Barta's bound for the XY model on a 13-site fragment of the body-centred cubic lattice

For 13 spins 1/2, H = Σ (SᵢˣSⱼˣ + SᵢʸSⱼʸ) over 16 bonds: 1–3, 1–4, 2–5, 2–6, 3–7, 4–7, 5–8, 6–8, 7–10, 7–11, 8–9, 8–10, 9–12, 10–12, 10–13, 11–13. Bound the lowest energy E with total Sᶻ = 1/2, and the step from E to the lowest energy with Sᶻ = 3/2.

Bounds are rounded outwards (lower ones down, upper ones up) unless marked “about”, and the stars' minima are rounded down. Errors and the step's range come from the printed bounds.

Rotating the sublattice {1,2,7,8,12,13} by π about z (Marshall) makes every exchange element −1/2, so E ≥ min Hψ/ψ for any ψ > 0 on the 1716 configurations with 6 spins down. If a counts antiparallel bonds, ψ = 1 has Hψ/ψ = −0.5a. As a is at most 16 and averages 16×2×6×7/(13×12) = 112/13, −8 ≤ E ≤ −4.307.

Take ψ = tᵃ with t = 1.17. Exchanging an antiparallel bond's spins adds −½t^(the change in a) to the diagonal energy. The worst configuration at each a:
a | configurations | down spins of the worst | Hψ/ψ
16 | 1 | {1,2,7,8,12,13} | −½(6t⁻² + 8t⁻⁴ + 2t⁻⁶) ≥ −4.716
14 | 20 | {1,5,6,7,12,13} | −½(3 + 7t⁻² + 4t⁻⁴) ≥ −5.125
12 | 139 | {3,4,5,6,12,13} | −½(8 + 4t⁻²) ≥ −5.462
10 | 510 | {2,3,7,8,9,10} | −½(4t² + 4 + 2t⁻²) ≥ −5.469
8 | 761 | {3,5,7,8,9,11} | −½(8t²) ≥ −5.476
6 | 248 | {1,2,3,5,9,12} | −½(2t⁴ + 4t²) ≥ −4.612
4 | 35 | {5,8,9,10,12,13} | −½(t⁶ + t⁴ + 2t²) ≥ −3.589
2 | 2 | {2,5,6,8,9,12} | −½(t⁴ + t²) ≥ −1.622
So E ≥ −5.476. Raising t worsens the row a = 8, and lowering it a = 12. Numerically, those values of a hold 21% and 28% of the true state's weight.

For comparison, a star of d bonds with Sᶻ = m has its lowest level at −Δ/4 − ½√((d+1)²/4 + (Δ² − 1)m²) if |m| ≤ (d − 1)/2, where Δ = 0 is the zz coupling. Its polarized states, at Δd/4, lie higher. H is the sum of the stars of 2 and 4 bonds around {1,2,7,8,12,13}, with the minima −½√(1.5² − 1×0.5²) and −½√(2.5² − 1×0.5²), so E ≥ −4×0.708 − 2×1.225 = −5.282.

The eigenvector certifies −4.86666 ≤ E ≤ −4.86665. Barta's and Rayleigh's bounds, each optimized, with parameters counted after symmetry and errors relative to that upper end:
  tᵃ (1 parameter): −5.465 (12%) and −4.669 (4.1%)
  a factor per bond and site (11 parameters): −5.235 (7.6%) and −4.736 (2.7%)
  + pairs at distance 2 (20 parameters, 0.2 s): −4.991 (2.6%) and −4.849 (0.36%)
  + all pairs (30 parameters, 0.2 s): −4.940 (1.5%) and −4.8650 (0.034%)
Rayleigh's best t is about 1.210, and at its unrounded value Barta's bound is about −5.9.

With 5 spins down, such functions give [−4.671, −4.5908]. So by them alone the step lies between −4.671 + 4.865 = 0.194 and −4.5908 + 4.94 = 0.3492. That sector's eigenvector certifies [−4.59316, −4.59315], and the two eigenvectors narrow the difference to [0.27349, 0.27351].